A spin-5 Bose gas with collision energies 7, 4, 0, 1, 0, 4: bounds for all particle numbers

N bosons of spin f = 5 share one spatial mode, so each has 11 states. With n_F the number of pairs of total spin F = 0, 2, 4, 6, 8, 10,
H = 7 n₀ + 4 n₂ + n₆ + 4 n₁₀.
Bound the ground-state energy E_N for every N, and the energy per pair e = lim 2E_N/N².

Bounds are rounded outwards (lower ones down, upper ones up), and the certificate's constant and x_F terms down. Gaps and percentages come from the printed numbers, and pair fractions are rounded to sum to 1.

The energy per pair is linear in the fractions x_F of pairs with each F, and any condensate bounds it from above. In one Zeeman state the x_F are squared Clebsch–Gordan coefficients, and the energies are about 4 for |5⟩, 2.105 for |4⟩, 2.001 for |3⟩, 1.666 for |2⟩, 2.249 for |1⟩ and 2.620 for |0⟩. The lowest has x = (0, 0, 35/143, 168/935, 252/1235, 120/323). Among all superpositions of two Zeeman states, the following have the two lowest interior minima. The state √p |4⟩ + √(1 − p) |−1⟩ has (40/19) p² + (7992/3553) (1 − p)² + (1597/3553) p(1 − p), which is at most 1.1997 at p = 0.518. The state √p |5⟩ + √(1 − p) |−2⟩ has at most 4 p² + 1.66575 (1 − p)² + (4078/3553) p(1 − p), which is at most 1.4019 at p = 0.242. Varying all 11 amplitudes gives e ≤ 1.1653, with x ≈ (0, 0.0570, 0.2515, 0.0542, 0.4165, 0.2208).

For k = 1, …, 10, the rank-k multipole's square, N + 2 Σ R_k(F) n_F with the 6j symbol R_k(F) = 11{5 5 F; 5 5 k}, isn't negative. So G_k = Σ R_k(F) x_F ≥ −1/(N − 1), which tends to 0. Minimizing over the x_F under such conditions bounds e from below. Start from e ≥ 0 at x₄ = 1, and each time impose the violated one that gains most. Bounds come from the unrounded minima.
1. G₁ = (−30 x₀ − 27 x₂ − 20 x₄ − 9 x₆ + 6 x₈ + 25 x₁₀)/30 is −2/3 there. Imposing G₁ ≥ 0 gains nothing, but moves the minimum to x₄ = 3/13 and x₈ = 10/13.
2. G₂ = (390 x₀ + 277 x₂ + 60 x₄ − 149 x₆ − 174 x₈ + 225 x₁₀)/390 is −4/13 there. Imposing G₂ ≥ 0 gives e ≥ 0.8421, at x₄ = 5/13, x₈ = 100/247 and x₁₀ = 4/19. In its place, G₃ (which was −0.19) would give 0.5712.
3. G₄ = (234 x₀ + 36 x₂ − 107 x₄ + 36 x₆ + 36 x₈ + 36 x₁₀)/234 is −0.0812 there. Imposing G₄ ≥ 0 gives e ≥ 1.0716, at x₀ ≈ 0.043, x₄ ≈ 0.312, x₈ ≈ 0.453 and x₁₀ ≈ 0.192. In its place, G₇ (which was −0.090) would give 1.0569.
4. G₃ = (−2730 x₀ − 1232 x₂ + 805 x₄ + 1036 x₆ − 924 x₈ + 900 x₁₀)/2730 is −0.041 there. Imposing G₃ ≥ 0 gives e ≥ 1.1206, at x₀ ≈ 0.0364, x₄ ≈ 0.3021, x₆ ≈ 0.0481, x₈ ≈ 0.4089 and x₁₀ ≈ 0.2045. In its place, G₇ (which was −0.096) would give 1.1003.
5. G₇ = (−6630 x₀ + 3366 x₂ − 2720 x₄ + 2439 x₆ + 1089 x₈ + 25 x₁₀)/6630 is −0.0747 there. Imposing G₇ ≥ 0 gives e ≥ 1.1557, at x₂ ≈ 0.039, x₄ ≈ 0.252, x₆ ≈ 0.029, x₈ ≈ 0.437 and x₁₀ ≈ 0.243.
All 10 now hold. As Σ x_F = 1,
7 x₀ + 4 x₂ + x₆ + 4 x₁₀ ≥ 1.15561 + 3.386 G₂ + 3.774 G₄ + 0.9341 G₃ + 0.5516 G₇ + 0.17009 x₀ + 0.00034 x₂,
so for every N, 1.15561 N(N − 1) − 8.6457 N ≤ 2E_N ≤ 1.1653 N(N − 1). This certificate is rounded. The unrounded one, which isn't printed, proves the stronger 1.1557.

Unrounded, the best condensate has, for k ≤ 8, G₁ ≈ 0.032, G₂ ≈ 2.2×10⁻⁵, G₃ ≈ 0.00078, G₄ ≈ 0.00013, G₅ ≈ 0.24, G₆ ≈ 0.16, G₇ ≈ 0.015, G₈ ≈ 0.052. With its energy rounded up to 1.1653, the excess of 0.00969 over 1.15561 comes from the certificate's terms (multiplier times value in the unrounded state), led by 0.5516·0.0149 for G₇ (85%), 0.9341·0.000782 for G₃ (8%) and 3.774·0.000135 for G₄ (5%). The other 2% is rounding and smaller terms.

Any q of the bosons have at least the q-particle ground energy, so that energy per pair also bounds e. It can be taken for the plain H, or after subtracting the best multiples of the G_k.
q | levels | e ≥, plain | e ≥, with G_k | gap | time
2 | 6 | 0.0000 | 1.1557 | 1.3% | <1 ms
3 | 18 | 0.1598 | 1.1557 | 1.3% | 0.1 s
4 | 55 | 0.3918 | 1.1557 | 1.3% | 0.3 s
6 | 338 | 0.5326 | 1.1557 | 1.3% | 0.5 s
Gaps are shares of 62/33 − 1.1653, the gain over the mean pair energy. So 1.1557 ≤ e ≤ 1.1653, with the lower bound from the unrounded certificate. With the energy capped at that upper bound, the linear program proves that the optimal condensate has x₀ ≤ 0.011 and a spin per boson, √(30 G₁), of at most 1.65.

At finite N, the bounds on E_N are:
N | ≥ (same certificate) | ≥ (linear program at this N) | ≤ (diagonalization) | ≤ (condensate)
5 | −10.1 | 0.0 | 5.3 | 11.7
6 | −8.7 | 0.0 | 8.0 | 17.5
8 | −2.3 | 5.0 | 22.0 | 32.7
9 | 2.6 | 9.4 | 30.2 | 42.0
12 | 24.3 | 29.1 | 59.9 | 77.0